Chiral XY chain with a biquadratic coupling in the potential 0.2(1 − cos x)

An infinite classical chain has planar spins at angles xᵢ, and H = Σ [W(xᵢ₊₁ − xᵢ) + V(xᵢ)], with W(d) = 1 − cos(d − a) + 0.2(1 − cos 2d) and V(x) = 0.2(1 − cos x). Bound the least energy per site, E₀, over all configurations and mean twists, for a = 30°, 55°, 100°, 125°, 135° and 165°.

Bounds are rounded outwards (lower ones down, upper ones up). Gaps come from the printed bounds.

Give the link from x to y the energy W(y − x) + (V(x) + V(y))/2 + u(y) − u(x). For any bounded u the last two terms telescope, so the cheapest link bounds E₀ from below. The symmetry (x, y) → (−y, −x) allows an odd u, so take u = Σ bₘ sin mx, with m = 1 to n. A linear program chooses the bₘ, and interval arithmetic on a refined grid, with a bound on the curvature between its points, proves each minimum. By periodicity only |y − x − a| ≤ π matters.

For a = 30°, the trial state, from a search of periodic ones, has every x = 0°. It gives E₀ ≤ 0.13398. With u = 0 a cheapest link runs from about −8° to 8°, and changes sin x by 0.28, which a chain cannot do on average. Percentages are relative to the upper bound.

n | bₘ | lower bound | gap
0 | – | 0.0619 | 54%
1 | 0.5 | 0.13397 | 0.0075%

For a = 55°, the trial state has 12 relaxed values of x (not listed) and repeats 360° further on, a mean step of 30°. It gives E₀ ≤ 0.36589, while states with mean steps of 0° and 51.4° lie 17% and 17% higher (such comparisons use unrounded energies, and omit rivals with periods over 7 sites, which can lie closer or slightly lower). With u = 0 a cheapest link runs from about −16° to 16°, and changes sin x by 0.55.

n | bₘ | lower bound | gap
0 | – | 0.199 | 46%
1 | 0.326 | 0.3436 | 6.1%
2 | 0.338, 0.023 | 0.36137 | 1.2%
3 | 0.3378, 0.0237, 0.0030 | 0.36464 | 0.34%
5 | not listed | 0.36577 | 0.033%

For a = 100°, the trial state takes x = −53.7°, 53.7°, 180° and repeats 360° further on, a mean step of 120°. It gives E₀ ≤ 0.55414, while states with mean steps of 102.9° and 90° lie 2.5% and 7.1% higher. With u = 0 a cheapest link runs from about −55° to 55°, and changes sin x by 1.6.

n | bₘ | lower bound | gap
0 | – | 0.453 | 18%
1 | 0.0582 | 0.54759 | 1.2%
2 | 0.0578, 0.0036 | 0.55384 | 0.054%

For a = 125°, the trial state has 32 relaxed values of x (not listed) and repeats 4680° further on, a mean step of 146.3°. It gives E₀ ≤ 0.38925, while states with mean steps of 144° and 154.3° lie 0.29% and 3.1% higher. With u = 0 a cheapest link runs from about −71° to 71°, and changes sin x by 1.9.

n | bₘ | lower bound | gap
0 | – | 0.3301 | 15%
1 | 0.0301 | 0.38700 | 0.58%
2 | 0.030, 0.002 | 0.38912 | 0.033%

For a = 135°, the trial state takes x = 0.6°, 153.9°, 310.6°, 461.3°, 619.8°, 770.5°, 927.3° and repeats 1080° further on, a mean step of 154.3°. It gives E₀ ≤ 0.32960, while states with mean steps of 144° and 180° lie 5.7% and 49% higher. With u = 0 a cheapest link runs from about −75° to 75°, and changes sin x by 1.9.

n | bₘ | lower bound | gap
0 | – | 0.2822 | 14%
1 | 0.0235 | 0.32761 | 0.60%
2 | 0.0234, 0.0020 | 0.32933 | 0.082%

For a = 165°, the trial state has 21 relaxed values of x (not listed) and repeats 3600° further on, a mean step of 171.4°. It gives E₀ ≤ 0.21374, while states with mean steps of 180° and 154.3° lie 8.2% and 36% higher. With u = 0 a cheapest link runs from about −84° to 84°, and changes sin x by 2.0.

n | bₘ | lower bound | gap
0 | – | 0.1977 | 7.5%
1 | 0.0073 | 0.21224 | 0.70%
2 | 0.0071, 0.0044 | 0.21341 | 0.15%

The lower bounds took 3 s.